Casimir bounds for a Heisenberg magnet on a tree of six sites

Site i has spin sᵢ and spin vector Sᵢ (ħ = 1). Enclose the lowest eigenvalue E₀ of
  (a) H = S₁·S₂ + S₂·S₃ + S₂·S₄ + S₄·S₅ + S₄·S₆, with all spins 1/2
  (b) H = S₁·S₂ + S₂·S₃ + S₂·S₄ + S₄·S₅ + S₄·S₆, with spin 1 on sites 1, 3, 5 and 6; 1/2 on sites 2 and 4
  (c) H = 3S₁·S₂ + S₂·S₃ + 2S₂·S₄ + S₄·S₅ + 3S₄·S₆, with spin 1 on sites 1, 3, 5 and 6; 1/2 on sites 2 and 4
  (d) H = S₁·S₂ + S₂·S₃ + 2S₂·S₄ + S₄·S₅ + S₄·S₆, with all spins 1/2

Bounds are rounded outwards (lower ones down, upper ones up). Percentages come from the rounded numbers as printed.

(a) Giving each term its own lowest eigenvalue, E₀ ≥ −15/4. Larger blocks can do better, and the addition of angular momenta solves some of them.

If the spins of two groups of sites add up to p ≥ q, the scalar product of their spin vectors is at least −q(p + 1). Allowing stars (a site with some of its neighbours), write H as the sum of the left sides in
  S₂·(S₁ + S₃ + S₄) ≥ −(1/2)·(5/2) = −5/4
  S₄·(S₅ + S₆) ≥ −(1/2)·2 = −1
So E₀ ≥ −9/4 = −2.25.

For an upper bound, take 2a − 2b − c, where a = (1,2)(3,5)(4,6), b = (1,6)(2,3)(4,5), c = (1,5)(2,4)(3,6) are products of singlets (↑↓ − ↓↑)/√2. Between two of them, Sᵢ·Sⱼ is −3/4 or 3/4 times the overlap if their bonds link i to j in an odd or even number of steps, and otherwise 0. So
  ⟨a|H|a⟩ = (3/4)(−1 − 1) = −3/2
  ⟨a|b⟩ = −1/4, ⟨a|H|b⟩ = (−3/16)(−1 − 1 − 1 − 1 − 1) = 15/16
  ⟨a|c⟩ = −1/4, ⟨a|H|c⟩ = (−3/16)(−1 − 1 − 1 − 1 − 1) = 15/16
  ⟨b|H|b⟩ = (3/4)(−1 − 1) = −3/2
  ⟨b|c⟩ = 1/4, ⟨b|H|c⟩ = (3/16)(−1 − 1 − 1 − 1 − 1) = −15/16
  ⟨c|H|c⟩ = (3/4)(−1) = −3/4
and ⟨H⟩ = [4·(−3/2) − 8·(15/16) − 4·(15/16) + 4·(−3/2) + 4·(−15/16) − 3/4]/[4 − 8·(−1/4) − 4·(−1/4) + 4 + 4·(1/4) + 1] = −111/52 ≤ −2.1346.

Hence −2.25 ≤ E₀ ≤ −2.1346, a gap of 5.4% of the trial energy's depth below the spectrum's mean (at 0). Numerically (uncertified) E₀ ≈ −2.1642, so the lower bound has 74% of the slack.

(b) Term by term, E₀ ≥ −19/4.

Allowing stars, write H as the sum of the left sides in
  S₂·(S₁ + S₃ + S₄) ≥ −(1/2)·(7/2) = −7/4
  S₄·(S₅ + S₆) ≥ −(1/2)·3 = −3/2
So E₀ ≥ −13/4 = −3.25.

For an upper bound, take the state with
  S₁ + S₃ (spin 2) and S₂ coupled to spin 3/2 down, with scalar product −3/2 and ⟨S₁ᶻ⟩ = ⟨S₃ᶻ⟩ = −9/10, ⟨S₂ᶻ⟩ = 3/10
  S₅ + S₆ (spin 2) and S₄ coupled to spin 3/2 up, with scalar product −3/2 and ⟨S₄ᶻ⟩ = −3/10, ⟨S₅ᶻ⟩ = ⟨S₆ᶻ⟩ = 9/10
In a group of sites at its largest spin p, Sᵢ acts as sᵢ/p times the group's spin, and an inner bond gives sᵢsⱼ. The moments follow from a rule: if spins p and q are coupled to total spin S with Sᶻ = S, the first has the mean z component [S(S+1) + p(p+1) − q(q+1)]/(2S + 2). A bond between separate factors of the state gives ⟨Sᵢᶻ⟩⟨Sⱼᶻ⟩. This gives ⟨H⟩ = −3/4 − 3/4 + (3/10)·(−3/10) − 3/4 − 3/4 = −3.09.

Hence −3.25 ≤ E₀ ≤ −3.09, a gap of 5.2% of the trial energy's depth below the spectrum's mean (at 0). Numerically E₀ ≈ −3.1995, so the upper bound has 68% of the slack.

(c) Term by term, E₀ ≥ −19/2.

Allowing stars, write H as the sum of the left sides in
  2S₁·S₂ ≥ −2·(1/2)·2 = −2
  2S₄·S₆ ≥ −2
  S₂·(S₁ + S₃ + S₄) ≥ −7/4
  S₄·(S₂ + S₅ + S₆) ≥ −7/4
The shared terms add up: 2 + 1 = 3 for S₁·S₂, S₄·S₆; 1 + 1 = 2 for S₂·S₄. So E₀ ≥ −15/2 = −7.5.

For an upper bound, take the state with
  S₁ and S₂ coupled to spin 1/2 up, with scalar product −1 and ⟨S₁ᶻ⟩ = 2/3, ⟨S₂ᶻ⟩ = −1/6
  S₆ and S₄ coupled to spin 1/2 down, with scalar product −1 and ⟨S₄ᶻ⟩ = 1/6, ⟨S₆ᶻ⟩ = −2/3
  S₃ᶻ = 1, S₅ᶻ = −1
This gives ⟨H⟩ = 3·(−1) − 1/6 + 2·(−1/6)·(1/6) + (1/6)·(−1) + 3·(−1) = −115/18 ≤ −6.3888.

Hence −7.5 ≤ E₀ ≤ −6.3888, a gap of 17% of the trial energy's depth below the spectrum's mean (at 0). Numerically E₀ ≈ −6.8884, so the lower bound has 55% of the slack.

(d) Term by term, E₀ ≥ −9/2.

Allowing stars, write H as the sum of the left sides in
  S₂·(S₁ + S₃ + S₄) ≥ −(1/2)·(5/2) = −5/4
  S₄·(S₂ + S₅ + S₆) ≥ −5/4
Here 1 + 1 = 2 for S₂·S₄. So E₀ ≥ −5/2 = −2.5.

For an upper bound, take the state with
  S₂ + S₅ + S₆ (spin 3/2) and S₁ + S₃ + S₄ (spin 3/2) coupled to spin 0, with scalar product −15/4
This gives ⟨H⟩ = −5/12 − 5/12 + 2·(−5/12) − 5/12 − 5/12 = −5/2 = −2.5. The bounds meet, so E₀ = −5/2 = −2.5.